The saturation field of a Heisenberg magnet on a graph of six sites and eight bonds

Site i has spin sᵢ and spin vector Sᵢ (ħ = 1). When −BΣᵢ Sᵢᶻ is added, the fully polarized state is a ground state exactly when B ≥ B*. Enclose B* for
  (a) H = 2S₁·S₂ + 2S₁·S₃ + 2S₂·S₃ + S₂·S₄ + S₃·S₄ + S₄·S₅ + S₄·S₆ + 2S₅·S₆, with spin 3/2 on sites 1, 5 and 6; 1/2 on sites 2, 3 and 4
  (b) H = S₁·S₂ + S₁·S₃ + 2S₂·S₃ + S₂·S₄ + S₃·S₄ + S₄·S₅ + S₄·S₆ + S₅·S₆, with spin 1 on sites 1, 2, 3, 5 and 6; 1/2 on site 4
  (c) H = S₁·S₂ + 2S₁·S₃ + S₂·S₃ + S₂·S₄ + S₃·S₄ + 2S₄·S₅ + 2S₄·S₆ + S₅·S₆, with all spins 1/2
  (d) H = S₁·S₂ + S₁·S₃ + S₂·S₃ + S₂·S₄ + S₃·S₄ + S₄·S₅ + S₄·S₆ + S₅·S₆, with spin 1 on site 1; 1/2 on sites 2, 3, 4, 5 and 6

Bounds are rounded outwards (lower ones down, upper ones up). Percentages come from the rounded numbers as printed.

(a) Put nᵢ = sᵢ − Sᵢᶻ ≥ 0 and let J be the couplings. Counted from the polarized state, the energy is Σ Jnᵢnⱼ + Σ (B − Σⱼ Jsⱼ)nᵢ plus the transverse exchange. With |A|² = A†A, that exchange is the cross part of W/2, where
  W = (1/2)|S₄⁺ + 2S₅⁺ + 2S₆⁺|² + (1/3)|3S₁⁺ + 2S₂⁺ + 2S₃⁺|² + (1/24)|8S₂⁺ + 2S₃⁺ + 3S₄⁺|² + (1/40)|10S₃⁺ + 3S₄⁺|² + (39/10)|S₄⁺|².
The rest of W is Σ κᵢSᵢ⁻Sᵢ⁺, and Sᵢ⁻Sᵢ⁺ = nᵢ(2sᵢ + 1 − nᵢ) ≤ 2sᵢnᵢ. Both W and Σ Jnᵢnⱼ are nonnegative and can be dropped. So no number of flips lowers the energy once B ≥ Σⱼ Jsⱼ + κᵢsᵢ at every site:
site | Σⱼ Jsⱼ | κᵢ | field
1 | 2 | 3 | 13/2
2 | 9/2 | 4/3 + 8/3 = 4 | 13/2
3 | 9/2 | 4/3 + 1/6 + 5/2 = 4 | 13/2
4 | 4 | 1/2 + 3/8 + 9/40 + 39/10 = 5 | 13/2
5 | 7/2 | 2 | 13/2
6 | 7/2 | 2 | 13/2
So B* ≤ 13/2.

One magnon, made by Σ uᵢSᵢ⁻, lowers the energy if B < Σ Jsᵢsⱼ(uᵢ − uⱼ)²/Σ sᵢuᵢ². With u = (0, 0, 0, 0, 1, −1),
  B* ≥ [(3/2)·1² + (9/2)·2²]/[3·1²] = 13/2 = 6.5. The bounds meet, so B* = 13/2 = 6.5.

(b) Now
  W = (1/4)|S₄⁺ + 4S₅⁺ + S₆⁺|² + (3/20)|S₄⁺ + 5S₆⁺|² + (1/14)|7S₁⁺ + 2S₂⁺ + 2S₃⁺|² + (1/84)|12S₂⁺ + 12S₃⁺ + 7S₄⁺|² + (121/60)|S₄⁺|².
It is enough that B reach these fields:
site | Σⱼ Jsⱼ | κᵢ | field
1 | 2 | 7/2 | 11/2
2 | 7/2 | 2/7 + 12/7 = 2 | 11/2
3 | 7/2 | 2/7 + 12/7 = 2 | 11/2
4 | 4 | 1/4 + 3/20 + 7/12 + 121/60 = 3 | 11/2
5 | 3/2 | 4 | 11/2
6 | 3/2 | 1/4 + 15/4 = 4 | 11/2
So B* ≤ 11/2.

With u = (0, 1, −1, 0, 0, 0),
  B* ≥ [3·1² + 2·2²]/[2·1²] = 11/2 = 5.5. The bounds meet, so B* = 11/2 = 5.5.

(c) Now
  W = (1/5)|5S₁⁺ + S₂⁺ + 2S₃⁺|² + (1/5)|2S₄⁺ + 5S₅⁺ + S₆⁺|² + (8/15)|S₄⁺ + 3S₆⁺|² + (1/6)|3S₂⁺ + 3S₃⁺ + 2S₄⁺|² + (3/110)|11S₂⁺ − 3S₃⁺|² + (16/11)|S₃⁺|².
It is enough that B reach these fields:
site | Σⱼ Jsⱼ | κᵢ | field
1 | 3/2 | 5 | 4
2 | 3/2 | 1/5 + 3/2 + 33/10 = 5 | 4
3 | 2 | 4/5 + 3/2 + 27/110 + 16/11 = 4 | 4
4 | 3 | 4/5 + 8/15 + 2/3 = 2 | 4
5 | 3/2 | 5 | 4
6 | 3/2 | 1/5 + 24/5 = 5 | 4
So B* ≤ 4.

With u = (1, −1, −2, 6, −2, −2),
  B* ≥ [(1/4)·2² + (1/2)·3² + (1/4)·1² + (1/4)·7² + (5/4)·8²]/[1² + (3/2)·2² + (1/2)·6²] = 3.92.

Hence 3.92 ≤ B* ≤ 4, a gap of 2.0% of the lower bound. Numerically (uncertified) B* ≈ 3.9219, so the upper bound has 98% of the slack.

(d) Now
  W = (1/2)|2S₁⁺ + S₂⁺ + S₃⁺|² + (1/6)|3S₂⁺ + S₃⁺ + 2S₄⁺|² + (1/3)|2S₃⁺ + S₄⁺|² + |S₄⁺ + S₅⁺ + S₆⁺|² + 3|S₅⁺|² + 3|S₆⁺|².
It is enough that B reach these fields:
site | Σⱼ Jsⱼ | κᵢ | field
1 | 1 | 2 | 3
2 | 2 | 1/2 + 3/2 = 2 | 3
3 | 2 | 1/2 + 1/6 + 4/3 = 2 | 3
4 | 2 | 2/3 + 1/3 + 1 = 2 | 3
5 | 1 | 1 + 3 = 4 | 3
6 | 1 | 1 + 3 = 4 | 3
So B* ≤ 3.

With u = (2, −3, −3, 5, −1, −1),
  B* ≥ [5² + (1/2)·8² + (1/2)·6²]/[2² + 3² + (1/2)·5² + 1²] = 150/53 ≥ 2.8301.

Hence 2.8301 ≤ B* ≤ 3, a gap of 6.0% of the lower bound. Numerically B* ≈ 2.8407, so the upper bound has 94% of the slack.